Moment hierarchy for the spin-1/2 Heisenberg model on the pendant-spin simple cubic lattice, J = (1, 1)

Spins 1/2 sit on the infinite simple cubic lattice with one extra site hanging from every site. Its 3D cell has two sites (A, B), and A(1,0,0) is A shifted by (1,0,0) cells. Each cell's four bonds form two symmetry classes:
class 1, J₁ = 1: A–A(1,0,0), A–A(0,1,0), A–A(0,0,1) (making a connected net)
class 2, J₂ = 1: A–B (to the pendant sites, making dimers)
H = Σ J Sᵢ·Sⱼ counts each bond once, with ħ = 1. Bound the ground-state energy per site, e.

Bounds and proved ranges are rounded outwards (lower ends down, upper ends up), and a tiny safety margin can shift even round values. Gaps and percentages come from the printed numbers.

Let c₁, c₂ be the means of ⟨S·S⟩ over each class. Then e = 1.5 c₁ + 0.5 c₂. Squares give a first bound. Their four-spin terms cancel by S×S = iS, and an unbonded pair is given its extreme S·S.
Let S be A's spin, and L₁ the sum over A(1,0,0), A(−1,0,0), A(0,1,0), A(0,−1,0), A(0,0,1), A(0,0,−1) and L₂ the spin of B. For U = −2.44 S − 0.22 L₁ − 0.5 L₂ + iS×(0.44 L₁ + L₂) and V = 1.22 + S·(0.44 L₁ + L₂),
  0 ≤ U†·U + V² = 5.9536 + 3.9072 S·L₁ + 7.76 S·L₂ + 0.1936 L₁² + 0.88 L₁·L₂ + L₂².
On average S·L₁ = 6c₁, S·L₂ = c₂, L₁² ≤ 12, L₁·L₂ ≤ 1.5 and L₂² = 0.75, so 23.4432 c₁ + 7.76 c₂ ≥ −10.3468.
Multiplying by 0.06398 gives e ≥ −0.66199 + R, with the remainder R = 0.00011 c₁ + 0.00352 c₂ (rounded away from zero). Since c₁ ≥ −3/4 and c₂ ≥ −3/4, R ≥ −0.00273. So e ≥ −0.6648.

Any state bounds e from above. These repeat a unit along the given cell vectors, perhaps with commuting or disjoint gates on top, so that interval arithmetic can evaluate them on the infinite lattice.
optimized unit | repeated by | e ≤
four unentangled spins | (1,1,0) (1,0,1) (0,1,1) | −0.5 + 10⁻⁶
four spins with 8 commuting gates exp(−iθSᶻSᶻ), one a bond, in local axes | (1,1,0) (1,0,1) (0,1,1) | −0.5952
one 16-site cluster | (2,0,0) (0,2,0) (0,0,2) | −0.5721
one 16-site cluster joined by two 4-site gates | (2,0,0) (0,2,0) (0,0,2) | −0.5914

The matrix ⟨P†Q⟩ over any list of operators is positive semidefinite in every state. A ground state averaged over symmetries keeps its energy, so entries can be equated under translations and 48 point operations, and many vanish or coincide by spin symmetries and time reversal. Optimizing over the remaining entries, or moments, is a semidefinite program, whose dual certificate is verified in interval arithmetic. Lists are centred on A and B, with 1 included, and reach is the sum of an operator's sites' distances from the centre, in bonds. For example, with A, A(1,0,0), B as sites 0 to 2, the matrix's real part, summed over components, includes
P \ Q | S₀ | S₁ | S₂ | iS₀×S₁ | iS₀×S₂
S₀ | 3/4 | c₁ | c₂ | −c₁ | −c₂
S₁ | c₁ | 3/4 | ⟨S₁·S₂⟩ | c₁ | 0
S₂ | c₂ | ⟨S₁·S₂⟩ | 3/4 | 0 | c₂
iS₀×S₁ | −c₁ | c₁ | 0 | 3/8 − (1/2)c₁ | (1/2)⟨S₁·S₂⟩
iS₀×S₂ | −c₂ | 0 | c₂ | (1/2)⟨S₁·S₂⟩ | 3/8 − (1/2)c₂

rung | operators added (how many at each centre) | moments | e ≥ | relative gap to −0.5952 | uncertified c₁, c₂ | seconds
1 | Sᵢ to reach 1 (8+2) | 5 | −1.5001 | 152% | −0.75, −0.75 | <0.1
2 | Sᵢ to reach 3 (88+32) | 48 | −1.5001 | 152% | −0.75, −0.75 | 0.1
3 | Sᵢ·Sⱼ on bonds to reach 5 (139+43) | 129 | −0.9483 | 59% | −0.46, −0.53 | 0.5
4 | Sᵢ×Sⱼ on bonds to reach 3 (43+7) | 176 | −0.6424 | 7.9% | −0.30, −0.40 | 0.8
5 | rank-2 SᵢSⱼ on bonds to reach 5 (139+43) | 290 | −0.6424 | 7.9% | −0.30, −0.40 | 1
6 | products of spins two steps apart to reach 2 (135+18) | 696 | −0.6187 | 3.9% | −0.28, −0.40 | 3
7 | three-spin products to reach 2 (84+0) | 760 | −0.6185 | 3.9% | −0.28, −0.40 | 4
8 | Sᵢ to reach 4 (192+88); Sᵢ·Sⱼ on bonds to reach 7 (327+139); Sᵢ×Sⱼ on bonds to reach 5 (139+43); rank-2 SᵢSⱼ on bonds to reach 7 (327+139) | 1694 | −0.6142 | 3.2% | −0.28, −0.40 | 29
Rank 2 is the symmetric traceless part of the tensor product, and pairs two steps apart get all three products. Three-spin products live on connected triples, as Sᵢ(Sⱼ·Sₖ) and Sᵢ·(Sⱼ×Sₖ). The levels of a three-arm star require 2c₁ + c₂ ≥ −1.25, but rungs 1, 2 and 3 have −2.25, −2.25 and −1.45. Rung 4 has −1.00.

Starting from rung 7's −0.6185, each group of operators is either dropped or extended by one shell, and the extensions' gains were used to choose rung 8:
operators | e ≥ if dropped | next reach (how many) | moments | e ≥ if extended
Sᵢ | −0.6311 | 4 (192+88) | 1023 | −0.6166
Sᵢ·Sⱼ on bonds | −0.6186 | 7 (327+139) | 987 | −0.6185
Sᵢ×Sⱼ on bonds | −0.6253 | 5 (139+43) | 760 | −0.6159
rank-2 SᵢSⱼ on bonds | −0.6185 | 7 (327+139) | 1431 | −0.6185
products of spins two steps apart | −0.6272 | 4 (729+135) | 1934 | −0.6168
three-spin products | −0.6187 | 3 (228+24) | 883 | −0.6179
Dropping Sᵢ costs most, 0.0126 or 54% of that rung's gap. Of the extensions that were run, that of Sᵢ×Sⱼ on bonds gains most, 0.0026 or 11% of that rung's gap. Adding Sᵢ·Sⱼ on bonds gained 0.5518 at first, but only 0.0001 of that is lost by dropping them now.

Rung 8 raises the −0.6648 worked out above to −0.6142, with a separate certificate that isn't printed. So −0.6142 ≤ e ≤ −0.5952, which is 0.0952 to 0.1142 below the unentangled state's −0.5. Quantum Monte Carlo on 1024 sites at temperature 1/40 gives an uncertified −0.6032 ± 0.0001, 58% of the way from the lower bound to the upper. Minimizing and maximizing a mean under rung 7 and e ≤ −0.5952 bounds it too.
symmetry-averaged mean | rung 8, uncertified | best trial state | proved range
c₁ | −0.277 | −0.269 | −0.306 to −0.219
c₂ | −0.399 | −0.384 | −0.531 to −0.273
S·S on A–A(1,1,0) (2 steps) | 0.202 | not run | 0.134 to 0.241
S·S on A–B(1,0,0) (2 steps) | 0.225 | not run | 0.159 to 0.246
S·S on A–A(1,1,1) (3 steps) | −0.197 | not run | −0.273 to −0.081
S·S on A–B(1,1,0) (3 steps) | −0.220 | not run | −0.280 to −0.117
S·S on A–B(1,1,1) (4 steps) | 0.213 | not run | not run

At other values of the spin S, rung 7 and a state with commuting gates, its repeating unit and angles chosen afresh for each row, give these bounds, beside the rung's uncertified means, all divided by S²:
S | e/S² ≥ | e/S² ≤ | relative gap | c₁ | c₂ | S·S on A–A(1,1,0)
1 | −2.2223 | −2.1791 | 2.0% | −1.06 | −1.25 | 0.91
3/2 | −2.1447 | −2.1172 | 1.3% | −1.04 | −1.16 | 0.94
2 | −2.1072 | −2.0871 | 0.96% | −1.03 | −1.12 | 0.96
5/2 | −2.0850 | −2.0693 | 0.76% | −1.03 | −1.09 | 0.97
3 | −2.0705 | −2.0575 | 0.63% | −1.02 | −1.07 | 0.97